A one-dimensional cluster A₂B₂C with contact forces

The real line holds two bosons A of mass 2, two bosons B of mass 1 and one particle C of mass 1. H = Σpᵢ²/2mᵢ + Σgᵢⱼδ(xᵢ − xⱼ) over ten pairs (ħ = 1), where g(AA) = −2, g(AB) = −2, g(AC) = −4, g(BB) = −1 and g(BC) = 1. Is A₂B₂C stable, and where is the bottom E of its spectrum?

Decimal bounds, including those on the margin of stability, are rounded outwards (lower ones down, upper ones up). Percentages come from the printed bounds.

A pair of reduced mass μ has the cusp exp(−κ|x|), with κ = −μg: κ(AA) = 2 × 1 = 2, κ(AB) = 2 × 2/3 = 4/3, κ(AC) = 4 × 2/3 = 8/3, κ(BB) = 1 × 1/2 = 1/2 and κ(BC) = −1 × 1/2 = −1/2. So A₂ is bound at −½ × 2 × 2 = −2, AB is bound at −½ × 4/3 × 2 = −4/3, AC is bound at −½ × 8/3 × 4 = −16/3 and B₂ is bound at −½ × 1/2 × 1 = −1/4.

Hall–Post: the internal kinetic energy is the sum of the pairs' relative ones with weights (mᵢ + mⱼ)/7, and each weight divides that pair's energy. Dropping the BC repulsion leaves E ≥ −2/(4/7) − 4 × (4/3)/(3/7) − 2 × (16/3)/(3/7) − (1/4)/(2/7) = −1001/24 ≥ −41.7084.

Barta: E is at least the least Hψ/ψ of any positive ψ. The product ψ of the ten cusps cancels every δ, and decays in each gap at the rate a = Σκ of the pairs spanning it. With vᵢ = −∂ᵢ ln ψ/mᵢ, the 16 orderings up to reflection have
ordering | a | v | Hψ/ψ = −Σ½mv² | probability, rounded to sum to 1
AABBC | 22/3, 32/3, 8, 13/3 | −11/3, −5/3, 8/3, 11/3, 13/3 | −323/9 | 0.0196
AABCB | 22/3, 32/3, 8, 8/3 | −11/3, −5/3, 8/3, 16/3, 8/3 | −338/9 | 0.0318
AACBB | 22/3, 32/3, 13/3, 8/3 | −11/3, −5/3, 19/3, 5/3, 8/3 | −371/9 | 0.0587
ABABC | 22/3, 22/3, 8, 13/3 | −11/3, 0, −1/3, 11/3, 13/3 | −89/3 | 0.0285
ABACB | 22/3, 22/3, 8, 8/3 | −11/3, 0, −1/3, 16/3, 8/3 | −94/3 | 0.0462
ABBAC | 22/3, 22/3, 19/3, 13/3 | −11/3, 0, 1, 1, 13/3 | −73/3 | 0.0359
ABBCA | 22/3, 22/3, 19/3, 22/3 | −11/3, 0, 1, −1, 11/3 | −251/9 | 0.0212
ABCAB | 22/3, 22/3, 22/3, 8/3 | −11/3, 0, 0, 7/3, 8/3 | −202/9 | 0.0505
ABCBA | 22/3, 22/3, 22/3, 22/3 | −11/3, 0, 0, 0, 11/3 | −242/9 | 0.0092
ACABB | 22/3, 19/3, 13/3, 8/3 | −11/3, 1, 1, 5/3, 8/3 | −179/9 | 0.0989
ACBAB | 22/3, 19/3, 22/3, 8/3 | −11/3, 1, −1, 7/3, 8/3 | −211/9 | 0.0584
BAABC | 8/3, 22/3, 8, 13/3 | −8/3, −7/3, −1/3, 11/3, 13/3 | −227/9 | 0.0783
BAACB | 8/3, 22/3, 8, 8/3 | −8/3, −7/3, −1/3, 16/3, 8/3 | −242/9 | 0.1272
BABAC | 8/3, 22/3, 19/3, 13/3 | −8/3, −7/3, 1, 1, 13/3 | −179/9 | 0.0989
BACAB | 8/3, 22/3, 22/3, 8/3 | −8/3, −7/3, 0, 7/3, 8/3 | −18 | 0.0694
BBAAC | 8/3, 13/3, 19/3, 13/3 | −8/3, −5/3, −1, 1, 13/3 | −49/3 | 0.1673
The least value, in AACBB, proves E ≥ −371/9 ≥ −41.2223. The probabilities go as 1/Πa, halved for ABCBA and BACAB with no separate mirror image, and averaging with their unrounded values gives E ≤ −24.1364.

The v need not be a gradient. Squaring ∂ᵢ + mᵢvᵢ proves E ≥ −max Σ½mv² whenever the separation speeds of two neighbours, before and after their exchange, add up to at least −2g: 4 for AA, 4 for AB, 8 for AC, 2 for BB and −2 for BC. The optimum rounds to this, with v reversed and negated in mirror images.
ordering | v | Σ½mv²
AABBC | −3.2, −1.2, 2.23, 3.23, 3.32 | 24.8941
AABCB | −3.16, −1.16, 2.56, 4.09, 2 | 24.97205
AACBB | −3.05, −1.05, 4.76, 1.23, 2.23 | 24.9767
ABABC | −3.4, −0.53, 0.04, 3.42, 3.86 | 25.00005
ABACB | −3.38, −0.25, 0.03, 4.68, 2.24 | 24.91655
ABBAC | −3.51, −0.48, 0.52, 1.14, 4.69 | 24.86815
ABBCA | −3.44, −0.08, 0.92, −0.95, 3.5 | 24.96125
ABCAB | −3.67, −0.12, −0.74, 2.61, 2.95 | 24.91325
ABCBA | −3.53, 0.13, 0, −0.13, 3.53 | 24.9387
ACABB | −3.9, −0.59, 1.6, 2.09, 3.09 | 24.90215
ACBAB | −3.66, 0.34, −1.04, 2.47, 3.11 | 24.93115
BAABC | −3.25, −2.12, −0.12, 3.44, 4.28 | 24.86605
BAACB | −2.99, −2.12, −0.12, 5.15, 2.31 | 24.90815
BABAC | −3.28, −2.31, 0.64, 1.08, 5.08 | 24.9897
BACAB | −3.18, −2.73, 0, 2.73, 3.18 | 25.0182
BBAAC | −3.13, −2.13, −1.08, 0.92, 5.61 | 24.91575
In BAACB, for instance, BA has 0.87 + 3.13 = 4 with ABACB, AA has 2 × 2 = 4, AC has 5.27 + 2.73 = 8 with BACAB and CB has −2.84 + 0.84 = −2 with BAABC. Hence E ≥ −25.0182.

For an upper bound, let the rate in a gap depend freely on the two groups that it separates: a = 7.1 for A–AB₂C, 2.9 for B–A₂BC, 4.8 for C–A₂B₂, 9.7 for A₂–B₂C, 7.6 for AB–ABC, 7 for AC–AB₂, 4.7 for B₂–A₂C and 7.8 for BC–A₂B.
ordering | probability, rounded to sum to 1 | v | Σ½mv² | contacts Σga
AABBC | 0.0250 | −3.55, −1.3, 1.9, 3, 4.8 | 32.12 | −14.2 − 19.4 − 7.8 + 4.8 = −36.6
AABCB | 0.0414 | −3.55, −1.3, 1.9, 4.9, 2.9 | 32.31 | −14.2 − 19.4 + 7.8 + 2.9 = −22.9
AACBB | 0.0687 | −3.55, −1.3, 5, 1.8, 2.9 | 32.62 | −14.2 − 38.8 + 4.7 − 2.9 = −51.2
ABABC | 0.0319 | −3.55, −0.5, −0.1, 3, 4.8 | 28.76 | −14.2 − 15.2 − 15.6 + 4.8 = −40.2
ABACB | 0.0528 | −3.55, −0.5, −0.1, 4.9, 2.9 | 28.95 | −14.2 − 15.2 − 31.2 + 2.9 = −57.7
ABBAC | 0.0356 | −3.55, −0.5, 0.6, 1.1, 4.8 | 25.64 | −14.2 − 7.6 − 14 − 19.2 = −55
ABBCA | 0.0240 | −3.55, −0.5, 0.6, −0.1, 3.55 | 25.52 | −14.2 − 7.6 + 7 − 28.4 = −43.2
ABCAB | 0.0542 | −3.55, −0.5, 0, 2.35, 2.9 | 22.46 | −14.2 + 7.6 − 30.4 − 5.8 = −42.8
ABCBA | 0.0111 | −3.55, −0.5, 0, 0.5, 3.55 | 25.46 | −14.2 + 7.6 + 7.6 − 14.2 = −13.2
ACABB | 0.0951 | −3.55, 0.1, 1.15, 1.8, 2.9 | 19.76 | −28.4 − 28 − 9.4 − 2.9 = −68.7
ACBAB | 0.0588 | −3.55, 0.1, −0.6, 2.35, 2.9 | 22.52 | −28.4 + 7 − 15.2 − 5.8 = −42.4
BAABC | 0.0781 | −2.9, −2.35, −0.1, 3, 4.8 | 25.76 | −5.8 − 15.2 − 15.6 + 4.8 = −31.8
BAACB | 0.1293 | −2.9, −2.35, −0.1, 4.9, 2.9 | 25.95 | −5.8 − 15.2 − 31.2 + 2.9 = −49.3
BABAC | 0.0870 | −2.9, −2.35, 0.6, 1.1, 4.8 | 22.64 | −5.8 − 15.2 − 14 − 19.2 = −54.2
BACAB | 0.0663 | −2.9, −2.35, 0, 2.35, 2.9 | 19.46 | −5.8 − 30.4 − 30.4 − 5.8 = −72.4
BBAAC | 0.1407 | −2.9, −1.8, −1.15, 1.1, 4.8 | 19.88 | −2.9 − 9.4 − 14 − 19.2 = −45.5
The unrounded entries give E ≤ −24.4995, and sums of 3, 8 and 24 such functions, with identical particles told apart and then symmetrized, give −24.5582, −24.6324 and −24.6675 (3.2 s).

Against E ≤ −24.6675, relative gaps are 69% for Hall–Post, 67% for Barta and 1.1% for the unrounded v, whose bound is −24.9327 (40 ms). Dropping the BC repulsion lowers that to −28.108. Uncertified, the optimum's multipliers (and the trial state) give probability 0.138 (0.133) to BAACB, 0.119 (0.128) to BBAAC and 0.086 (0.093) to ACABB, the trial state's three likeliest orderings, while ⟨δ⟩ is 3.48 (3.51) for AA, 2.11 (2.10) for AB, 3.42 (3.38) for AC, 1.48 (1.50) for BB and 1.39 (1.49) for BC.

The same bound on the fragments gives thresholds of at least −20.1930 for B + A₂BC, at least −17.1151 for B₂ + A₂C, at least −12.0780 for C + A₂B₂, at least −8.9553 for AC + AB₂, at least −7.5325 for A + AB₂C, at least −7.3923 for AB + ABC, at least −6.1981 for BC + A₂B and at least −2.2500 for A₂ + B₂C. So A₂B₂C is stable, by at least 4.4745, or about 18% of |E|.